Zero-point energy of ³²S³⁵Cl from local energies

The ²Π state of ³²S³⁵Cl, not rotating and with electron spin ignored, is modelled in cm⁻¹ on the whole line by

H = −2.584 d²/dx² + V, V = 31140y² − 700y³ + 1300y⁴, y = 1 − e⁻ˣ < 1.

Here x = 1.6(r − 1.994) for a bond length r in Å, and the reduced mass 16.702 u gives the kinetic coefficient K = 2.584. V was fitted to CCSD(T)/def2-TZVPP energies from 1.78 to 2.33 Å (rms error 0.9 cm⁻¹ about its unrounded minimum) and made to keep a single well outside that range; the rounded numbers define H.

Enclose the lowest eigenvalue E₀, and test the spectroscopic formulas for ³²S³⁵Cl against it. All claims are about this model, not about experiment.

Bounds, including any figure marked "at least", are rounded outwards (lower ones down, upper ones up). Slacks and percentages come from the printed numbers.

Expanding, V = 31140(x² − 1.022x³ + 0.6588x⁴ + …). Perturbation theory then gives levels Y₀₀ + ωₑ(v + ½) − ωₑxₑ(v + ½)², with ωₑ = 2√(2.584·31140) = 567.329745, ωₑxₑ = 2.511766 and Dunham's constant Y₀₀ = 0.047428.

A Morse curve D(y − η)² has levels (2v + 1)√(KD)(1 − η) − K(v + ½)². With D = 31054 and η = 4×10⁻⁵, V minus that curve is about −4.969×10⁻⁵ + 2.484y + 86y² − 700y³ + 1300y⁴, which is at least −0.017 (lowest at y = −0.012). So

E₀ ≥ √(2.584·31054)·0.99996 − 2.584/4 − 0.017 ≥ 282.59.

For A = d/dx + W(y), H = K A†A + U with U = V − KW² + K(1 − y)dW/dy, so E₀ ≥ min U. A linear W repeats the Morse comparison. A term wy² in W would cancel the −700y³ at w ≈ −1.23, and keeps U bounded below for |w| < √(1300/2.584) = 22.4. Take

W = −0.51123 + 109.804y − 1.23y²,
U ≈ 283.0582 + 0.01602y − 11.97y² − 2.016y³ + 1296y⁴.

U has minima 283.0301 at y = −0.068 and 283.0310 at y = 0.068, so E₀ ≥ 283.030. That removes 89% of the Morse bound's slack. It is still 0.054 under the best upper bound below, 283.0840348. In an uncertified grid solution the discarded K⟨A†A⟩ accounts for 2.8×10⁻⁵ cm⁻¹, and the rest is the mean of U above the bound.

From above, take φ = exp(−109.28x − 109.8e⁻ˣ). Integrating by parts, 219.6⟨yⁿ⁺¹⟩ = (1.04 − n)⟨yⁿ⟩ + n⟨yⁿ⁻¹⟩, so ⟨y⟩ = 0.004736, ⟨y²⟩ = 0.00455459670, ⟨y³⟩ = 2.3221×10⁻⁵ and ⟨y⁴⟩ = 6.2014×10⁻⁵. The kinetic energy is 2.584·109.28/2, and

E₀ ≤ ⟨H⟩ ≈ 141.189760 + 141.830141 − 0.016255 + 0.080618, at most 283.08427.

The local energy Hφ/φ ≈ 283.024 + 11.35y − 12.81y² − 700y³ + 1300y⁴ has variance σ² = 0.38716. Also V ≥ 31000y², which puts E₁ above 843.2. Temple's inequality, E₀ ≥ ⟨H⟩ − σ²/(E₁ − ⟨H⟩), then lowers ⟨H⟩ by 0.38716/(843.2 − 283.08427) ≈ 0.000691, to E₀ ≥ 283.08357.

Now multiply φ by a polynomial F(y). Any positive ψ gives Barta's bound E₀ ≥ min Hψ/ψ, which is the factorization with W = −ψ′/ψ; a linear program chooses F for it. Temple's bound uses the F of lowest energy (Ritz's). Each slack is the distance below 283.0840348, relative to the anharmonic shift |E₀ − ωₑ/2| = 0.581.

degree ≤ | Barta | slack | Temple | slack | Ritz (upper) | time
0 | 273.99 | 1570% | 283.08357 | 0.080% | 283.08427 | 200 ms
2 | 282.42 | 114% | 283.08365 | 0.066% | 283.08421 | 400 ms
4 | 283.044 | 6.9% | 283.0840346 | 3.4×10⁻⁵% | 283.0840349 | 500 ms
6 | 283.08380 | 0.040% | 283.0840347 | 1.7×10⁻⁵% | 283.0840348 | 800 ms
8 | 283.0840260 | 0.0015% | 283.0840347 | 1.7×10⁻⁵% | 283.0840348 | 1.2 s

Barta's certificate for degree ≤ 4 is F = 1 − 0.00872y − 0.007y² + 0.41y³ + 0.15y⁴. Its local energy dips to 283.0447 at y = −0.066 and 283.0452 at y = 0.063, while φ has an rms width of 0.067 in y. Sturm's theorem shows that neither F nor (H − 283.044)(Fφ)/φ has a root with y ≤ 1.

Barta's bound passes Temple's for φ alone at degree 6. For ³²S³⁵Cl the best enclosure is 283.0840347 ≤ E₀ ≤ 283.0840348 cm⁻¹. Hence ωₑ/2 = 283.665 is too high by at least 0.58, ωₑ/2 − ωₑxₑ/4 = 283.0369 is too low by at least 0.047 and ωₑ/2 − ωₑxₑ/4 + Y₀₀ = 283.084359 is too high by at least 0.00032.

Gaps and ratios use the printed bounds unless stated. Intermediate decimals and uncertified values are each rounded from full precision. The final lower bound is the table's at degree 6, and the worked certificates are lower rungs.